Periodic minorants for the fluxonium potential 4φ² + 16 cos φ

A Josephson junction shunted by an inductor, at half a flux quantum, has H = 4n² + V in units of its charging energy, with V = 4φ² + 16 cos φ. Here n = −i d/dφ, and φ runs over the whole line. Bound the two lowest levels, E₀ and E₁.

Bounds, including those on π² and E₁ − E₀, are rounded outwards (lower ones down, upper ones up). Gaps come from the printed numbers.

Replacing the cosine by −16 leaves an oscillator of frequency 8, so E₀ ≥ −12.00 and E₁ ≥ −4.00. To do better, take a whole number M, put z = cos(φ/M), and keep the first J of the positive terms in φ² = M²[2(1 − z) + (1/3)(1 − z)² + (4/45)(1 − z)³ + …], for |φ| ≤ πM. Neumann cuts at ±πM only lower the levels, so in each parity the lesser of the inner level and the least V outside is a lower bound. With M = 1, V > 23.2 outside, as π² > 9.8, and J = 1 gives V ≥ 8z + 8 inside. The inner problem's lowest even and odd states ψ have the sign of a factor G, so μₜ = ∫zᵗGψ dφ are moments of a positive measure (Handy and Bessis). Write (H − E)Gh(z) = GR, with primes for d/dz. Then ∫GRψ dφ = 0 is their recursion.
For E₀, with G = 1 and μ₀ = 1:
  R = (4z² − 4)h″ + 4zh′ + (8z + 8 − E)h
  8μₜ₊₁ + [4(t² + 2) − E]μₜ − 4t(t − 1)μₜ₋₂ = 0
  μ₁ = −1 + 0.125E
  μ₂ = (96 − 20E + E²)/64
  μ₃ = (−1792 + 576E − 44E² + E³)/512
At E = 3.66,
  h = −z³ + 4.6z² − 10.7z + 8.6
  h′ = −3z² + 9.2z − 10.7
  h″ = −6z + 9.2
  R = −8z⁴ − 3.54z³ + 7.964z² + 3.562z + 0.524
R is positive for −1 < z < 1, with minimum 0.14 at z ≈ −0.213. As h > 0 too, the local energy E + R/h exceeds E, and E₀ > 3.66 (Barta).
For E₁, with G = sin(φ/2) and μ₀ = 1:
  R = (4z² − 4)h″ + (8z + 4)h′ + (8z + 9 − E)h
  8μₜ₊₁ + [(4t² + 4t + 9) − E]μₜ + 4tμₜ₋₁ − 4t(t − 1)μₜ₋₂ = 0
  μ₁ = −1.125 + 0.125E
  μ₂ = (121 − 26E + E²)/64
  μ₃ = (−2905 + 915E − 59E² + E³)/512
At E = 3.72,
  h = −z³ + 6z² − 19.4z + 24.1
  h′ = −3z² + 12z − 19.4
  h″ = −6z + 12
  R = −8z⁴ − 5.28z³ + 8.48z² + 7.168z + 1.648
R is positive for −1 < z < 1. Also h > 0, so E₁ > 3.72.

The table has the best bounds found for other M and J too, each with an exactly checked h. Diagonalization guides the choice of M, E and the highest moment, and the times leave out the lower orders run first. The gap is from E₀'s lower bound to its best upper bound, which is given below, relative to E₁ − E₀ ≈ 1.13.

M | J | highest moment in either parity | E₀ ≥ | E₁ ≥ | gap | seconds
1 | 1 | 4 | 3.67 | 3.72 | 8.4 | 0.1
1 | 2 | 4 | 7.7 | 7.7 | 4.9 | 0.1
2 | 1 | 12 | 12.0 | 12.7 | 1.1 | 0.2
2 | 3 | 16 | 13.180 | 14.289 | 0.034 | 0.3
3 | 4 | 24 | 13.21737 | 14.35186 | 4.9×10⁻⁴ | 0.6
4 | 8 | 32 | 13.217918362 | 14.352814371 | 3.9×10⁻⁸ | 2

For M = 2 and J = 3 the potential is (−64z³ + 1872z² − 2112z + 1024)/45. Moments up to z⁴, z⁸, z¹² and z¹⁶ give E₀ ≥ 9.6, 12.78, 13.177 and 13.180.

From above, a Gaussian of variance v, and φ times it, have the energies
  1/v + 4v + 16 exp(−0.5v)
  3/v + 12v + 16(1 − v) exp(−0.5v)

oscillator states of each parity | v | E₀ ≤ | E₁ ≤
1 | 1 | 14.71 | 15.01
4 | 0.5 | 13.2232 | 14.3555
12 | 0.5 | 13.217918406 | 14.352814456
45 | 0.2 | 13.217918407 | 14.352814457

So the best bounds put the transition energy E₁ − E₀ in [1.134895965, 1.134896094].